Bazley's bounds for two electrons on a 4-sphere

Two electrons on the surface of a 4-sphere in ℝ⁵ have H = −½(∇₁² + ∇₂²) + V, with V = 2/r along the chord r, for unit radius. For a radius of 2 bohr the energy is E/4 hartree. E is the second level of symmetry ³Pᵉ, whose states are functions of r times x₁y₂ − x₂y₁.

Bounds are rounded outwards (lower ones down, upper ones up). Gaps and other percentages come from the printed numbers.

Write the state as f(r) times the free state with orbital momenta 1 and 1. On f, H = 4 + K + V, and means ⟨…⟩ have the weight r⁵(4 − r²)² on [0, 2]. Here Krᵏ = ¼k(k + 10) rᵏ − k(k + 4) rᵏ⁻², so Kr² = −12 + 6r² and Kr⁴ = −32r² + 14r⁴. ⟨Krᵏ⟩ = 0 and ⟨r⟩ = 320/231 give ⟨r⁻¹⟩ = 16/21, ⟨r²⟩ = 2, ⟨r³⟩ = 1280/429, ⟨r⁴⟩ = 32/7, ⟨r⁵⟩ = 1024/143, ⟨r⁶⟩ = 80/7, ⟨r⁷⟩ = 4096/221, ⟨r⁸⟩ = 640/21 and ⟨r⁹⟩ = 16384/323.

K has eigenfunctions f₀ = 1, f₁ = 1 − (1/2)r² and f₂ = 1 − (7/6)r² + (7/24)r⁴, at 0, 6 and 14, and ⟨f₁²⟩ = ⟨1 − r² + (1/4)r⁴⟩ = 1 − 2 + 8/7 = 1/7 and ⟨f₂²⟩ = ⟨1 − (7/3)r² + (35/18)r⁴ − (49/72)r⁶ + (49/576)r⁸⟩ = 1 − 14/3 + 80/9 − 70/9 + 70/27 = 1/27. If P projects on the first n, Schwarz's inequality gives Bazley's V ≥ P(PV⁻¹P)⁻¹P. K plus this smaller operator is an n × n matrix with all other levels untouched, so its levels are lower bounds. V⁻¹ = r/2 needs
⟨f₀|r|f₀⟩ = ⟨r⟩ = 320/231
⟨f₀|r|f₁⟩ = ⟨r − (1/2)r³⟩ = 320/231 − 640/429 = −320/3003
⟨f₁|r|f₁⟩ = ⟨r − r³ + (1/4)r⁵⟩ = 320/231 − 1280/429 + 256/143 = 192/1001
⟨f₀|r|f₂⟩ = ⟨r − (7/6)r³ + (7/24)r⁵⟩ = 320/231 − 4480/1287 + 896/429 = −64/9009
⟨f₁|r|f₂⟩ = ⟨r − (5/3)r³ + (7/8)r⁵ − (7/48)r⁷⟩ = 320/231 − 6400/1287 + 896/143 − 1792/663 = −3776/153153
⟨f₂|r|f₂⟩ = ⟨r − (7/3)r³ + (35/18)r⁵ − (49/72)r⁷ + (49/576)r⁹⟩ = 320/231 − 8960/1287 + 17920/1287 − 25088/1989 + 12544/2907 = 142400/2909907.
Normalized, V⁻¹ ≈ [[0.6926, −0.1410, −0.01846], [−0.1410, 0.6713, −0.1695], [−0.01846, −0.1695, 0.6606]], which is inverted before rounding.
For n = 2, inverting and adding K gives [[1.508, 0.317], [0.317, 7.556]], with second eigenvalue 4.532 + √(3.024² + 0.317²) ≈ 7.573 < 14, so E − 4 ≥ 7.572.
For n = 3, inverting and adding K gives [[1.5190, 0.3525, 0.1329], [0.3525, 7.6745, 0.4394], [0.1329, 0.4394, 15.6301]], with second eigenvalue 7.670 < 24, so E − 4 ≥ 7.669.

From above, ⟨1/r − (1/2)r⟩ = 16/21 − 160/231 = 16/231 and ⟨1/r − r + (1/4)r³⟩ = 16/21 − 320/231 + 320/429 = 368/3003 give the Ritz matrix [[1.5238, 0.3665], [0.3665, 7.7156]], with second eigenvalue 4.6197 + √(3.0959² + 0.3665²) ≈ 7.737. Here are the bounds on E − 4, with gaps relative to V's shift of this level, about 1.70.
n | lower | upper | gap
2 | 7.572 | 7.738 | 9.8%
3 | 7.669 | 7.701 | 1.9%
4 | 7.687 | 7.698 | 0.65%
8 | 7.69615 | 7.69679 | 0.038%
16 | 7.696726 | 7.696758 | 0.0019%
32 | 7.6967556 | 7.6967570 | 8.2×10⁻⁵%
The last step divides the gap by 0.0019/(8.2×10⁻⁵) ≈ 23 ≈ 2^4.5, and 92% of the rest is the lower bound's, measured from the middle of the final enclosure. Even functions miss the cusp f′(0)/f(0) = 2/5. Inner projections and Rayleigh–Ritz on 6 powers of r, odd ones included (20 ms), give 7.6967568881 ≤ E − 4 ≤ 7.6967568925. Altogether 11.6967568881 ≤ E ≤ 11.6967568925.